A moment hierarchy for spins 3/2 on a trivalent cage of 3 triangles, 3 pentagons and 3 hexagons

All 14 sites have spin s = 3/2. H = Σ J Sᵢ·Sⱼ over 21 bonds:
J = 1 on the path 1–2–…–14, 1–3, 1–6, 2–9, 4–11, 5–13, 7–14, 8–14, 10–12
It has 2.7×10⁸ states and 6 site symmetries. Enclose its ground-state energy E₀.

Bounds are rounded outwards (lower ones down, upper ones up). Gaps and percentages come from the printed bounds.

Luttinger–Tisza. As a matrix, J + diag(μ) ⪰ 0 for μ = 1.61 on {1,3,7,11,12,14}, 2.46 on {2,8,10}, 2.78 on {4,6,13}, 2.65 on {5} and 2.99 on {9}. Then H + ½Σ μSᵢ² is a sum of squares, and E₀ ≥ −½Σ μ s(s+1) = −½(6×1.61×3.75 + 3×2.46×3.75 + 3×2.78×3.75 + 2.65×3.75 + 2.99×3.75) ≥ −58.163. With s² instead, unentangled states have ⟨H⟩ ≥ −34.898.

Or split H into solvable pieces and their symmetry images, and add up the minima. S(A) sums the spins on the sites A:
  S₄·S(3,5,11) ≥ −(3/2)×(9/2 + 1) = −8.25; likewise S₆·S(1,5,7) and S₁₃·S(5,12,14)
  S₉·S(2,8,10) ≥ −(3/2)×(9/2 + 1) = −8.25
  0.5 S(1,2,3)² ≥ 0.5×(1/2)×(3/2) = 0.375; likewise S(7,8,14)² and S(10,11,12)²
Subtract the squares' s(s+1) terms, 4.5×3.75 = 16.875. So E₀ ≥ −3×8.25 − 8.25 + 3×0.375 − 16.875 = −48.75. Luttinger–Tisza's optimum would make S₉·S(2,8,10) ≈ −11.2, below its minimum.

Matrix-product states of spin 0 keeping 10, 30, 100 and 300 multiplets (8 s) certify E₀ ≤ −42.165, −42.829, −42.972 and −42.980. From below, minimize ⟨H⟩ over moments that obey ⟨O†O⟩ ≥ 0 for O in a growing span of operators, and two commutator conditions that any ground state meets. Quadratics are Sᵢ·Sⱼ, Sᵢ×Sⱼ and the symmetric traceless tensors SᵢᵃSⱼᵇ (also with i = j). Gaps are relative to the best trial energy, −42.980:
  the identity and the 14 spins, which is Luttinger–Tisza with the best μ (21 moments, <0.1 s): E₀ ≥ −57.972, gap 35%
  + quadratics on the 21 bonds (189 moments, <0.1 s): E₀ ≥ −44.854, gap 4.4%
  + quadratics on 54 pairs within distance 2 (612 moments, 0.3 s): E₀ ≥ −44.324, gap 3.1%
  + quadratics on all 91 pairs (772 moments, 0.9 s): E₀ ≥ −43.963, gap 2.3%
  + ⟨[H, Sᵢ·Sⱼ×Sₖ]⟩ = 0 (772 moments, 0.9 s): E₀ ≥ −43.917, gap 2.2%
  + ⟨[O†, [H, O]]⟩ ≥ 0 (772 moments, 3 s): E₀ ≥ −43.781, gap 1.9%
  + Sᵢ(Sⱼ·Sₖ) and Sᵢ·Sⱼ×Sₖ on connected sites (2594 moments, 10 s): E₀ ≥ −43.347, gap 0.85%
So −3.0963 ≤ E₀/14 ≤ −3.0700. Entanglement gains at least −34.898 + 42.98 = 8.082, and the enclosure's width, 0.367, is 4.5% of that.

The quadratics gain 14.009 in reaching −43.963. That bound falls to −45.243 (9% of the gain lost) without Sᵢ·Sⱼ, falls to −52.330 (60% of the gain lost) without Sᵢ×Sⱼ and falls to −43.983 (under 1% of the gain lost) without the tensors.

Uncertified mean ⟨Sᵢ·Sⱼ⟩ in the last relaxation (trial state in brackets), for 42 of the 91 pairs:
  distance 1: −1.84 (−1.69) on 6 pairs like 1–2, −0.80 (−1.14) on 3 pairs like 1–3, −2.56 (−2.46) on 6 pairs like 1–6, −2.61 (−2.62) on 3 pairs like 2–9, −2.23 (−2.24) on 3 pairs like 4–5
  distance 2: −0.31 (−0.23) on 6 pairs like 1–4, 1.30 (1.18) on 6 pairs like 1–5
  distance 3: −1.40 (−1.31) on 6 pairs like 1–8
  distance 4: 0.93 (0.73) on 3 pairs like 1–12
The pieces' gap of 13% arises as the trial state's unrounded correlations give S₄·S(3,5,11) ≈ −7.2 against −8.25, S₉·S(2,8,10) ≈ −7.87 against −8.25 and 0.5 S(1,2,3)² ≈ 1.10 against 0.375.

With ⟨H⟩ at most the trial energy, quadratics and commutators certify that in any ground state ⟨Sᵢ·Sⱼ⟩, averaged over the 3 pairs like 1–3, is in [−1.88, 0.79], which leaves its sign open. Likewise S(S+1) ≤ 7.4, so the total spin is at most 2.